Heisenberg chain of five spins with a staggered mode

With Pauli matrices X, Y, Z, and no cut-off on the quanta, whose energy is the unit,
H = h + a†a + gV(a + a†), g = 0.3,
h = 0.5(X₁X₂ + Y₁Y₂ + Z₁Z₂ + X₂X₃ + Y₂Y₃ + Z₂Z₃ + X₃X₄ + Y₃Y₄ + Z₃Z₄ + X₄X₅ + Y₄Y₅ + Z₄Z₅),
V = Z₁ − Z₂ + Z₃ − Z₄ + Z₅.
Enclose the lowest energy E.

Bounds are rounded outwards (lower ones down, upper ones up). Gaps come from the printed numbers.

h has the lowest level −3.856. With |A|² = A†A, dropping |a + gV|² leaves h − 0.09V² ≥ −5.309, where
V² = 5 − 2(Z₁Z₂ − Z₁Z₃ + Z₁Z₄ − Z₁Z₅ + Z₂Z₃ − Z₂Z₄ + Z₂Z₅ + Z₃Z₄ − Z₃Z₅ + Z₄Z₅).
The bound ignores the commutators
C = [h, V] = 2i(X₁Y₂ − Y₁X₂ − X₂Y₃ + Y₂X₃ + X₃Y₄ − Y₃X₄ − X₄Y₅ + Y₄X₅),
D = [V, C] = −8(X₁X₂ + Y₁Y₂ + X₂X₃ + Y₂Y₃ + X₃X₄ + Y₃Y₄ + X₄X₅ + Y₄Y₅),
C†C = 32 − 8(Z₁Z₂ − X₁X₃ − Y₁Y₃ + Z₂Z₃ − X₂X₄ − Y₂Y₄ + Z₃Z₄ − X₃X₅ − Y₃Y₅ + Z₄Z₅) + 8(X₁Y₂X₃Y₄ − X₁Y₂Y₃X₄ − Y₁X₂X₃Y₄ + Y₁X₂Y₃X₄ − X₁Y₂X₄Y₅ + X₁Y₂Y₄X₅ + Y₁X₂X₄Y₅ − Y₁X₂Y₄X₅ + X₂Y₃X₄Y₅ − X₂Y₃Y₄X₅ − Y₂X₃X₄Y₅ + Y₂X₃Y₄X₅).

Eigenstates have ⟨[H, Va]⟩ = ⟨(C − V)a − gV²⟩ = 0. Adding cg times this and its adjoint turns the square into |a + g(1 − c)V − gcC|², and leaves h − g²[(1 + c²)V² − c(1 − c)D + c²C†C]. Its lowest level, a lower bound on E for any c, is at least −5.195 at c = 0.05, −5.136 at 0.1, −5.131 at 0.15, −5.183 at 0.2 and −5.296 at 0.25 (near the best of eleven values tried, 20 ms in all). For c = 0.15 the operator is
h − 0.092025V² + 0.011475D − 0.002025C†C = −0.524925 + 0.4082(X₁X₂ + Y₁Y₂ + X₂X₃ + Y₂Y₃ + X₃X₄ + Y₃Y₄ + X₄X₅ + Y₄Y₅) + 0.70025(Z₁Z₂ + Z₂Z₃ + Z₃Z₄ + Z₄Z₅) − 0.0162(X₁X₃ + Y₁Y₃ + X₂X₄ + Y₂Y₄ + X₃X₅ + Y₃Y₅) − 0.18405(Z₁Z₃ − Z₁Z₄ + Z₁Z₅ + Z₂Z₄ − Z₂Z₅ + Z₃Z₅) − 0.0162(X₁Y₂X₃Y₄ − X₁Y₂Y₃X₄ − Y₁X₂X₃Y₄ + Y₁X₂Y₃X₄ − X₁Y₂X₄Y₅ + X₁Y₂Y₄X₅ + Y₁X₂X₄Y₅ − Y₁X₂Y₄X₅ + X₂Y₃X₄Y₅ − X₂Y₃Y₄X₅ − Y₂X₃X₄Y₅ + Y₂X₃Y₄X₅).

The adiabatic bound works with the coordinate q = (a + a†)/2 instead. The zero-point energy of an oscillator of frequency κ gives a†a ≥ (1 − κ²)q² − (1 − κ)/2, and what is left can be minimized at each q. The lowest level of h + 0.6qV is concave in q, so it lies above its chords, and its slope is at most 3 in size. At q = 0, ±0.25, …, ±1.75 it is at least −3.856, −4.251, −4.749, −5.317, −5.929, −6.571, −7.235, −7.915. With κ = 0.15 the worst piece is −3.251 − 2.656q + 0.9775q² − 0.425, at q ≈ 1.359, so E ≥ −5.481. A finer and wider grid gives −5.478 at κ = 0.15, and a coherent state at q = 1.3125 gives E ≤ −5.012.

Ritz gives −4.390 with 1 quantum, −4.702 with 2, −4.976 with 4 and −5.05093 with 8. From below, E ≥ x if every 32×32 pivot Fₙ = h + n − x − (n + 1)g²VFₙ₊₁⁻¹V is positive, where a completed square shows Fₙ ≥ n/2 for large n. With that and Ritz at 24 quanta, E is in [−5.0517249, −5.0517248] (90 ms). Relative to the shift from h's level (≈ 1.20) the gaps are 21% (square), 6.6% (commutator) and 36% (adiabatic).

uncertified means | h | V² | D | C†C
lowest level at c = 0 | −3.59 | 19.09 | 31.07 | 53.89
at c = 0.15 | −3.40 | 20.78 | 26.40 | 58.03
Ritz state, with ⟨a†a⟩ ≈ 1.7 | −3.31 | 21.11 | 24.56 | 62.48

As g varies, with the lower bounds on the left:
g | square | commutator (c) | adiabatic (κ) | E | coherent state
0.075 | −3.930 | −3.909 (0.2) | −4.049 (0.8) | [−3.898, −3.897] | −3.884
0.15 | −4.164 | −4.087 (0.2) | −4.323 (0.55) | [−4.047, −4.046] | −4.002
0.225 | −4.603 | −4.457 (0.15) | −4.757 (0.3) | [−4.388, −4.387] | −4.331
0.3 | −5.309 | −5.131 (0.15) | −5.478 (0.15) | [−5.052, −5.051] | −5.012
0.45 | −7.694 | −7.554 (0.1) | −7.963 (0.05) | [−7.491, −7.490] | −7.475
0.6 | −11.397 | −11.288 (0.05) | −11.748 (0.05) | [−11.257, −11.256] | −11.249